Bounding an observable with 2-RDM conditions: 8 electrons in 7 orbitals of ScSH with its S–H bond stretched to 1.55 Å

ScSH, with its S–H bond stretched from 1.34 to 1.55 Å. It lies in the xy plane. Bond lengths in Å: Sc–S 2.36. We keep 8 electrons in 7 localized RHF/def2-SVP orbitals, and freeze the other 30. Filled in the mean field: 1 = σ(S–H), 2 = σ(Sc–S), 3 = pz(S), 4 = s(Sc). Empty: 5 = dyz(Sc), 6 = σ*(Sc–S), 7 = σ*(S–H).

H = Σ h_pq E_pq + ½ Σ (pq|rs)(E_pq E_rs − δ_qr E_ps), where E_pq = a_p†a_q + b_p†b_q, and a and b annihilate up and down electrons. Our bounds are for this finite model, defined by these rounded integrals, with h_pq = h_qp, (pq|rs) = (qp|rs) = (rs|pq) and all others zero. Repulsion integrals under 6 were replaced by their mean field. All energies are in millihartree.
h11 = −2835, h22 = −3021, h33 = −2636, h44 = −1679, h55 = −2033, h66 = −1955, h77 = −2292, h12 = −153, h14 = −42, h16 = 14, h17 = −244, h24 = −15, h26 = 179, h27 = −57, h35 = −77, h46 = 201, h47 = 42, h67 = 32
(11|11) = 546, (11|22) = 353, (11|33) = 355, (11|44) = 165, (11|55) = 204, (11|66) = 211, (11|77) = 503, (22|22) = 540, (22|33) = 411, (22|44) = 226, (22|55) = 316, (22|66) = 320, (22|77) = 349, (33|33) = 435, (33|44) = 185, (33|55) = 244, (33|66) = 243, (33|77) = 351, (44|44) = 277, (44|55) = 332, (44|66) = 308, (44|77) = 163, (55|55) = 538, (55|66) = 456, (55|77) = 201, (66|66) = 441, (66|77) = 208, (77|77) = 511
(12|12) = 21, (13|13) = 19, (17|17) = 134, (23|23) = 46, (25|25) = 6, (26|26) = 51, (27|27) = 21, (35|35) = 23, (37|37) = 16, (45|45) = 9, (46|46) = 37, (56|56) = 15
(11|12) = 27, (11|14) = 15, (11|17) = −40, (11|26) = −51, (11|27) = 27, (11|35) = 34, (11|46) = −17, (11|47) = −14, (11|67) = −7, (22|12) = 17, (22|16) = −7, (22|17) = 76, (22|26) = −51, (22|27) = 10, (22|35) = 12, (22|46) = −45, (22|47) = −7, (22|67) = −7, (33|12) = 10, (33|17) = 72, (33|26) = −57, (33|35) = 42, (33|46) = −24, (33|47) = −8, (44|17) = 12, (44|24) = −11, (44|26) = 40, (44|35) = −29, (44|46) = −38, (44|47) = 8, (55|16) = −9, (55|17) = 24, (55|24) = −26, (55|26) = 74, (55|35) = −55, (55|46) = −89, (55|47) = 9, (66|16) = −8, (66|17) = 29, (66|24) = −24, (66|26) = 59, (66|35) = −38, (66|46) = −76, (66|47) = 8, (77|12) = 14, (77|14) = 13, (77|17) = −57, (77|26) = −53, (77|27) = 17, (77|35) = 35, (77|46) = −17, (77|47) = −16
(12|16) = −7, (12|27) = 19, (12|67) = −7, (13|23) = 9, (13|37) = 15, (14|17) = −8, (16|27) = −6, (17|26) = −20, (17|27) = −6, (17|35) = 12, (23|34) = 7, (23|36) = −11, (23|37) = 8, (23|56) = −6, (24|26) = −9, (24|46) = 9, (26|35) = −27, (26|46) = −20, (27|67) = −8, (35|46) = 13

We want two-sided bounds on A = E31², twice the amplitude for moving a pair from σ(S–H) to pz(S), in the lowest singlet. Which conditions matter for it? The variational 2-RDM (two-electron reduced density matrix) lower bound, or bootstrap, is a semidefinite program. Its unknowns are the one- and two-body moments (expectation values), and it minimizes ⟨H⟩ under conditions that the true state meets. The moments that it finds, the minimizer, need not be those of any state. They can be taken real, and averaged over spin rotations and the changes of orbitals' signs that leave H unchanged. We start with the sum rules ⟨N⟩ = 8, ⟨E_pq N⟩ = 8⟨E_pq⟩ and ⟨S²⟩ = 0, and with ⟨O†O⟩ ≥ 0 for every O that removes two electrons (the P condition), adds two (Q) or moves one (G). To bound A, we minimize ⟨A⟩ or ⟨−A⟩ instead, with the ceiling ⟨H⟩ ≤ −11970.92, which is just above the energy of multireference CISD (up to two electrons moved from 2222000, 2220020 or 0222002). We build several such CI states with the help of the exact eigenvector, and pick one with a small error. At each step we try further conditions, going on to larger ones, up to a limit, if none gains much. We shortlist them by their results, and from that list keep the cheapest that narrows the range at least three quarters as much as the best. Tables also give the gain in the energy bound.

For orbital 1, say, α1 = a1†a1, β1 = b1†b1, α1′ = 1 − α1, n1 = E11, m1 = 2 − n1, S1 is its spin, and z1, s1 and d1 project on zero, single and double occupation. A configuration lists the number of electrons in each orbital. We compare with a trial state, here the lowest singlet eigenvector, at −11971.645. Its main configurations, with their weights rounded down, are 2222000 94.0%, 2220020 1.6%, 0222002 1.6%, 2121020 0.47%, 2112110 0.42%, 2211110 0.42%. Numbers are computed in floating point unless they are called proved. Proved bounds are rounded outwards. Unproved energies and gains can be off by 1 in their last digit, as we round them so that they add up. Working uses the printed numbers, an expectation value given without working uses the unrounded moments, and a 0 may be a small number rounded.

The trial state has ⟨A⟩ = 0.0039. Adding λA to H, made Hermitian, would change its energy by λ⟨A⟩ − ½χλ² to second order, with χ = 0.0404 per hartree. So actual states with a small extra energy g can shift ⟨A⟩ by about √(2χg). P, Q and G bound the energy by −11974.677, which is g = 3.757 below the ceiling, and that suggests a range of ±0.0174. Diagonalizing H + λA for all λ shows that actual singlet states within that g shift it by −0.0184 and +0.0193 at most.

Step 1. The range is −0.0221 to 0.0344, a width of 0.0565. We always look at the end that is further from the trial state's value. Here that is the upper end, the minimizer of ⟨−A⟩. We show a few of the moments, rounded, in units of 10⁻⁴. We mostly pick ones that differ a lot from the trial state's, or that A or a test below depends on.
moment | meaning | trial state | minimizer
n5 | electrons in dyz(Sc) | 173 | 492
z3 | pz(S) empty | 13 | 134
m3n7 | holes in pz(S) times electrons in σ*(S–H) | 20 | 406
m4n7 | holes in s(Sc) times electrons in σ*(S–H) | 20 | 557
S3·S5 | spin correlation of pz(S) and dyz(Sc) | −99 | −147
E31² | a pair from σ(S–H) to pz(S) | 39 | 344
E71² | a pair from σ(S–H) to σ*(S–H) | −2570 | −3055
Against the trial state, the minimizer changes the terms of H that move no electrons by +20.94. Among the others, it saves most on moving a pair from σ(S–H) to σ*(S–H) (−6.51), then two electrons from σ(Sc–S) and pz(S) to dyz(Sc) and σ*(Sc–S) (−2.87), then a pair from pz(S) to σ*(S–H) (−2.35).
With K = n5 + n6 + n7 electrons excited, ⟨K(K − 1)⟩/⟨K⟩ would be 1 for double excitations alone. It is 1.03 in the trial state and 1.93 in the minimizer, whose excitations come in larger bunches.

To find the numbered tests, we scan thousands of simple inequalities at the minimizer, and pick a few that it breaks, favouring short ones with a large estimated gain.

(1) An odd number of electrons in dyz(Sc) leaves a net spin. With Y = n5 − 1 and T = 2 S3 + S5, Y + 2Tz is odd, so its square is at least 1, and averaging over rotations gives 3Y² + 4T² ≥ 3.
⟨Y²⟩ = ⟨1 − n5 + 2 d5⟩ = 10000 − 492 + 2(82) = 9672
⟨T²⟩ = ⟨3 s3 + ¾ s5 + 4 S3·S5⟩ = 3(139) + ¾(328) + 4(−147) = 75
⟨3Y² + 4T² − 3⟩ = 3(9672) + 4(75) − 30000 = −684, which is impossible. The trial state gives 2.5.

Erdahl's T1 condition is ⟨O†O + OO†⟩ ≥ 0 for any sum O of products of three annihilators. The three-body terms cancel.
(2) This tests the amplitude for moving a pair from σ(S–H) to pz(S) with the T1 operators u = a1b1a7 and v = a3b3a7, writing (u,v) for ⟨u†v + vu†⟩.
(u,u) = ⟨α1β1α7 + α1′β1′α7′⟩ = ⟨½ n7 + z1 − ½ m1n7⟩ = ½(685) + 263 − ½(1086) = 62.5
(v,v) = ⟨α3β3α7 + α3′β3′α7′⟩ = ⟨½ n7 + z3 − ½ m3n7⟩ = ½(685) + 134 − ½(406) = 273.5
(u,v) = ⟨a3†b3†b1a1⟩ = ⟨½ E31²⟩ = ½(344) = 172
For O = 3u − 2v, (O,O) = 9(62.5) + 4(273.5) − 12(172) = −407.5, which is impossible. The trial state gives 585.

(3) X = m1 + m3 − n7, or 4 less the electrons in σ(S–H), pz(S) and σ*(S–H), takes integer values, so X² ≥ X.
⟨X⟩ = ⟨m1 + m3 − n7⟩ = 550 + 406 − 685 = 271
⟨X²⟩ = ⟨m1 + m3 + n7 + 2 z1 + 2 z3 + 2 d7 + 2 m1m3 − 2 m1n7 − 2 m3n7⟩ = 550 + 406 + 685 + 2(263) + 2(134) + 2(332) + 2(42) − 2(1086) − 2(406) = 199
⟨½X(X − 1)⟩ = ½(199) − ½(271) = −36, which is impossible. The trial state gives 26.6.

T2 is like T1, but for products of a creator followed by two annihilators. T2′ extends T2 by letting each of its two squares add its own single annihilators, on any of the same orbitals, to O. Braces limit O to some orbitals. Three sets in braces give the orbitals for each of O's three factors. We can ask that a few orbitals have a positive reduced density matrix, with only the electron numbers and spins that the other orbitals can complete. Its higher moments are new unknowns, shared with any other condition on those orbitals. The Brillouin conditions are ⟨[H, E_pq]⟩ = 0, which holds in any eigenstate.
A condition's cost is its number of Lagrange multipliers: one for an equation or inequality, and r(r + 1)/2 for each spin block with r rows, which makes 3724 for P, Q and G.
To search for good orbitals for a type of condition, we estimate the gains of many choices for the end that we look at, solve with up to three of the most promising, and list the best for that end. Other candidates may just take the orbitals of a numbered test. In all we solve with 19 conditions, and list 10. From a long list like this one we also drop some at random, but never the best of all for that end.
condition | cost | energy gain | least ⟨A⟩ | greatest ⟨A⟩ | width
(2) alone | 1 | 0.000 | −0.0221 | 0.0329 | 0.0550
T1 on {7}{1,3}{1,3} | 11 | 0.042 | −0.0214 | 0.0324 | 0.0538
density matrix of {3,5} | 15 | 0.161 | −0.0212 | 0.0329 | 0.0541
Brillouin conditions | 21 | 0.000 | −0.0220 | 0.0341 | 0.0561
(3) for every choice of orbitals | 35 | 0.003 | −0.0220 | 0.0338 | 0.0558
(1) for every choice of orbitals | 42 | 0.160 | −0.0212 | 0.0329 | 0.0541
density matrix of {1,3,7} | 105 | 0.074 | −0.0202 | 0.0305 | 0.0507
T1 on {1,3}{1,2,5,7}{2,3,5,7} | 573 | 0.306 | −0.0181 | 0.0283 | 0.0464
T2′ on {3,5,7} | 606 | 0.180 | −0.0206 | 0.0314 | 0.0520
T2′ on {3,5,7}†{1,3}{5,7} | 606 | 0.213 | −0.0199 | 0.0313 | 0.0512
The Brillouin conditions close 0% of the energy gap, and 1% of the range. We keep T1 on {1,3}{1,2,5,7}{2,3,5,7}.

Step 2. We look at the upper end, the minimizer of ⟨−A⟩.
moment | meaning | trial state | minimizer
d7 | σ*(S–H) doubly occupied | 180 | 322
m3n7 | holes in pz(S) times electrons in σ*(S–H) | 20 | 352
m4n7 | holes in s(Sc) times electrons in σ*(S–H) | 20 | 575
E31² | a pair from σ(S–H) to pz(S) | 39 | 283
E71² | a pair from σ(S–H) to σ*(S–H) | −2570 | −2987
⟨K(K − 1)⟩/⟨K⟩ is 1.87, against 1.03 in the trial state.

(4) The spin of σ(Sc–S) can couple to σ*(S–H) only while that holds one electron, and S2·S7 is −¾ in a singlet and ¼ in a triplet. So S2·S7 ≤ ¼ s7.
⟨¼ s7 − S2·S7⟩ = ¼(38) − 26 = −16.5, which is impossible. The trial state gives 3.

(5) An odd number of electrons in σ(S–H), σ(Sc–S), pz(S) and σ*(S–H) leaves a net spin. With Y = m1 + m2 + m3 − n7 − 1 and T = S1 + S2 − S3 − S7, Y + 2Tz is odd, so 3Y² + 4T² ≥ 3.
⟨Y²⟩ = ⟨1 − m1 − m2 − m3 + 3 n7 + 2 z1 + 2 z2 + 2 z3 + 2 d7 + 2 m1m2 + 2 m1m3 − 2 m1n7 + 2 m2m3 − 2 m2n7 − 2 m3n7⟩ = 9630
⟨T²⟩ = ⟨¾ s1 + ¾ s2 + ¾ s3 + ¾ s7 + 2 S1·S2 − 2 S1·S3 − 2 S1·S7 − 2 S2·S3 − 2 S2·S7 + 2 S3·S7⟩ = 147
⟨3Y² + 4T² − 3⟩ = 3(9630) + 4(147) − 30000 = −522, which is impossible. The trial state gives 444.

Doublet or quartet limits O to that spin.
We solve with 34 conditions, and list 10.
condition | cost | energy gain | least ⟨A⟩ | greatest ⟨A⟩ | width
(5) alone | 1 | 0.001 | −0.0177 | 0.0276 | 0.0453
density matrix of {2,7} | 15 | 0.016 | −0.0179 | 0.0279 | 0.0458
Brillouin conditions | 21 | 0.003 | −0.0181 | 0.0280 | 0.0461
(4) for every choice of orbitals | 42 | 0.008 | −0.0179 | 0.0279 | 0.0458
T2′ on {3,5,7} | 606 | 0.084 | −0.0175 | 0.0265 | 0.0440
density matrix of {1,2,3,7} | 902 | 0.521 | −0.0154 | 0.0252 | 0.0406
density matrices of {1,3,5,7} and {2,3,5,6} | 1804 | 0.375 | −0.0154 | 0.0240 | 0.0394
T1 on {2,3,4,5,6,7} | 2695 | 0.606 | −0.0150 | 0.0245 | 0.0395
quartet T2 on {1,2,4,5,6,7} | 4095 | 0.943 | −0.0132 | 0.0233 | 0.0365
quartet T2 on {2,3,4,6,7}†{1,2,5,6,7}{2,3,4,5,6,7} | 5050 | 0.709 | −0.0146 | 0.0240 | 0.0386
We keep quartet T2 on {1,2,4,5,6,7}.

Step 3. We look at the upper end, the minimizer of ⟨−A⟩.
moment | meaning | trial state | minimizer
z3 | pz(S) empty | 13 | 78
m3m4 | holes in pz(S) times holes in s(Sc) | 53 | 303
m4n7 | holes in s(Sc) times electrons in σ*(S–H) | 20 | 423
E31² | a pair from σ(S–H) to pz(S) | 39 | 233
E71² | a pair from σ(S–H) to σ*(S–H) | −2570 | −2904
⟨K(K − 1)⟩/⟨K⟩ is 1.70, against 1.03 in the trial state.

(6) This tests the amplitude for moving a pair from s(Sc) to dyz(Sc) with the T2 operators u = b4†a3a5 and v = b5†a3a4.
(u,u) = ⟨α3β4′α5 + α3′β4α5′⟩ = ⟨½ m3 − ¼ m3m4 − ¼ m3n5 + ¼ m4n5 + ⅓ S3·S4 + ⅓ S3·S5 + ⅓ S4·S5⟩ = ½(288) − ¼(303) − ¼(387) + ¼(326) + ⅓(2) + ⅓(−98) + ⅓(−31) ≈ 10.7
(v,v) = ⟨α3α4β5′ + α3′α4′β5⟩ = ⟨1 − ½ m3 − ½ m4 − ½ n5 + ¼ m3m4 + ¼ m3n5 + ¼ m4n5 + ⅓ S3·S4 + ⅓ S3·S5 + ⅓ S4·S5⟩ = 10000 − ½(288) − ½(610) − ½(324) + ¼(303) + ¼(387) + ¼(326) + ⅓(2) + ⅓(−98) + ⅓(−31) ≈ 9601
(u,v) = ⟨−a5†b5†b4a4⟩ = ⟨−½ E54²⟩ = −½(−1184) = 592
For O = 18u − v, (O,O) = 324(10.7) + 9601 − 36(592) ≈ −8244, which is impossible. The trial state gives 2829.

(7) An odd number of electrons in s(Sc), dyz(Sc) and σ*(Sc–S) leaves a net spin. With Y = m4 − n5 − n6 + 1 and T = 2 S3 + S4 + S5 + S6, Y + 2Tz is odd, so 3Y² + 4T² ≥ 3.
⟨Y²⟩ = ⟨1 + 3 m4 − n5 − n6 + 2 z4 + 2 d5 + 2 d6 − 2 m4n5 − 2 m4n6 + 2 n5n6⟩ = 10000 + 3(610) − 324 − 639 + 2(229) + 2(65) + 2(248) − 2(326) − 2(955) + 2(132) = 9653
⟨T²⟩ = ⟨3 s3 + ¾ s4 + ¾ s5 + ¾ s6 + 4 S3·S4 + 4 S3·S5 + 4 S3·S6 + 2 S4·S5 + 2 S4·S6 + 2 S5·S6⟩ = 3(132) + ¾(151) + ¾(195) + ¾(143) + 4(2) + 4(−98) + 4(−6) + 2(−31) + 2(−30) + 2(−6) ≈ 221
⟨3Y² + 4T² − 3⟩ = 3(9653) + 4(221) − 30000 = −157, which is impossible. The trial state gives 317.

We solve with 22 conditions, and list 10.
condition | cost | energy gain | least ⟨A⟩ | greatest ⟨A⟩ | width
(7) alone | 1 | 0.000 | −0.0132 | 0.0232 | 0.0364
Brillouin conditions | 21 | 0.001 | −0.0132 | 0.0231 | 0.0363
density matrix of {3,4,5} | 105 | 0.021 | −0.0130 | 0.0230 | 0.0360
T2 on {3,4,5} | 423 | 0.015 | −0.0130 | 0.0230 | 0.0360
density matrix of {1,3,5,7} | 902 | 0.254 | −0.0114 | 0.0203 | 0.0317
quartet T2 on {1,2,3,4,5}†{2,4,5,6}{3,4,5,6} | 1275 | 0.054 | −0.0128 | 0.0224 | 0.0352
density matrices of {1,3,5,7} and {3,5,6,7} | 1804 | 0.270 | −0.0113 | 0.0199 | 0.0312
T1 on {2,3,4,5,6,7} | 2695 | 0.478 | −0.0106 | 0.0199 | 0.0305
all of T1 | 6958 | 0.647 | −0.0097 | 0.0185 | 0.0282
T2 on {2,3,4,5,6}†{2,4,5,6}{2,3,4,5,6} | 8535 | 0.458 | −0.0110 | 0.0203 | 0.0313
We keep all of T1.

Step 4. We look at the upper end, the minimizer of ⟨−A⟩.
moment | meaning | trial state | minimizer
n7 | electrons in σ*(S–H) | 377 | 573
m4n7 | holes in s(Sc) times electrons in σ*(S–H) | 20 | 296
E31² | a pair from σ(S–H) to pz(S) | 39 | 185
E71² | a pair from σ(S–H) to σ*(S–H) | −2570 | −2825
E73² | a pair from pz(S) to σ*(S–H) | −296 | −1190
⟨K(K − 1)⟩/⟨K⟩ is 1.48, against 1.03 in the trial state.

We solve with 14 conditions, and list 7.
condition | cost | energy gain | least ⟨A⟩ | greatest ⟨A⟩ | width
Brillouin conditions | 21 | 0.000 | −0.0097 | 0.0184 | 0.0281
T1 on {1,2,3,4,5} | 875 | 0.000 | −0.0097 | 0.0185 | 0.0282
T2 on {3,4,5}†{2,4,6}{3,5,6} | 1626 | 0.000 | −0.0097 | 0.0185 | 0.0282
density matrices of {1,2,6,7} and {1,3,5,7} | 1804 | 0.146 | −0.0089 | 0.0173 | 0.0262
T1 on {1,2,3,4,5,6} | 2695 | 0.000 | −0.0097 | 0.0185 | 0.0282
T2′ on {2,4,5,6}†{2,3,5}{3,4,5,6} | 4761 | 0.163 | −0.0089 | 0.0178 | 0.0267
T2′ on {2,3,4,5,6} | 10455 | 0.265 | −0.0085 | 0.0171 | 0.0256
We keep the density matrices of {1,2,6,7} and {1,3,5,7}.

Step 5. We look at the upper end, the minimizer of ⟨−A⟩.
moment | meaning | trial state | minimizer
n7 | electrons in σ*(S–H) | 377 | 559
m3n7 | holes in pz(S) times electrons in σ*(S–H) | 20 | 201
E31² | a pair from σ(S–H) to pz(S) | 39 | 173
E71² | a pair from σ(S–H) to σ*(S–H) | −2570 | −2812
E73² | a pair from pz(S) to σ*(S–H) | −296 | −1127
⟨K(K − 1)⟩/⟨K⟩ is 1.27, against 1.03 in the trial state.

We solve with 13 conditions, and list 9.
condition | cost | energy gain | least ⟨A⟩ | greatest ⟨A⟩ | width
Brillouin conditions | 21 | 0.003 | −0.0089 | 0.0173 | 0.0262
density matrices of {1,2,3}, {1,2,4}, {1,2,5} and {1,3,4} | 420 | 0.004 | −0.0089 | 0.0173 | 0.0262
density matrix of {2,4,6,7} | 902 | 0.138 | −0.0083 | 0.0167 | 0.0250
quartet T2 on {1,3,7}†{1,3,4,5,6,7}{2,3,4,5,6,7} | 2016 | 0.000 | −0.0089 | 0.0173 | 0.0262
T2′ on {2,4,6,7} | 2928 | 0.000 | −0.0089 | 0.0173 | 0.0262
T2′ on {2,3,4,5,6}†{3,5,6}{2,3,4,5} | 7140 | 0.149 | −0.0082 | 0.0166 | 0.0248
doublet T2 on {3,4,5,6,7}†{2,3,5,6}{2,3,4,5,6} | 7260 | 0.074 | −0.0085 | 0.0171 | 0.0256
quartet T2 | 10878 | 0.052 | −0.0086 | 0.0171 | 0.0257
T2′ on {2,3,4,5,6,7}†{1,3,5}{1,2,3,4,5,6} | 18204 | 0.452 | −0.0067 | 0.0152 | 0.0219
We keep T2′ on {2,3,4,5,6,7}†{1,3,5}{1,2,3,4,5,6}.

In one more step we solve with 9 conditions, but the one that we would keep narrows the range by only 4%. We stop without it.

For comparison, we add whole conditions to P, Q and G in place of ours.
condition | cost | energy gap | width | width with the Brillouin conditions too
all of T1 | 6958 | 1.524 | 0.0334 | 0.0333
all of T2′ | 74781 | 0.120 | 0.0172 | 0.0171

For the conditions that we kept, the Lagrange multipliers write A and −A as constants plus terms with nonnegative expectation values (sum-of-squares certificates, too long to print). Rounding them and the trial state, checking in exact arithmetic and rounding the result outwards proves −0.0067 ≤ ⟨A⟩ ≤ 0.0152.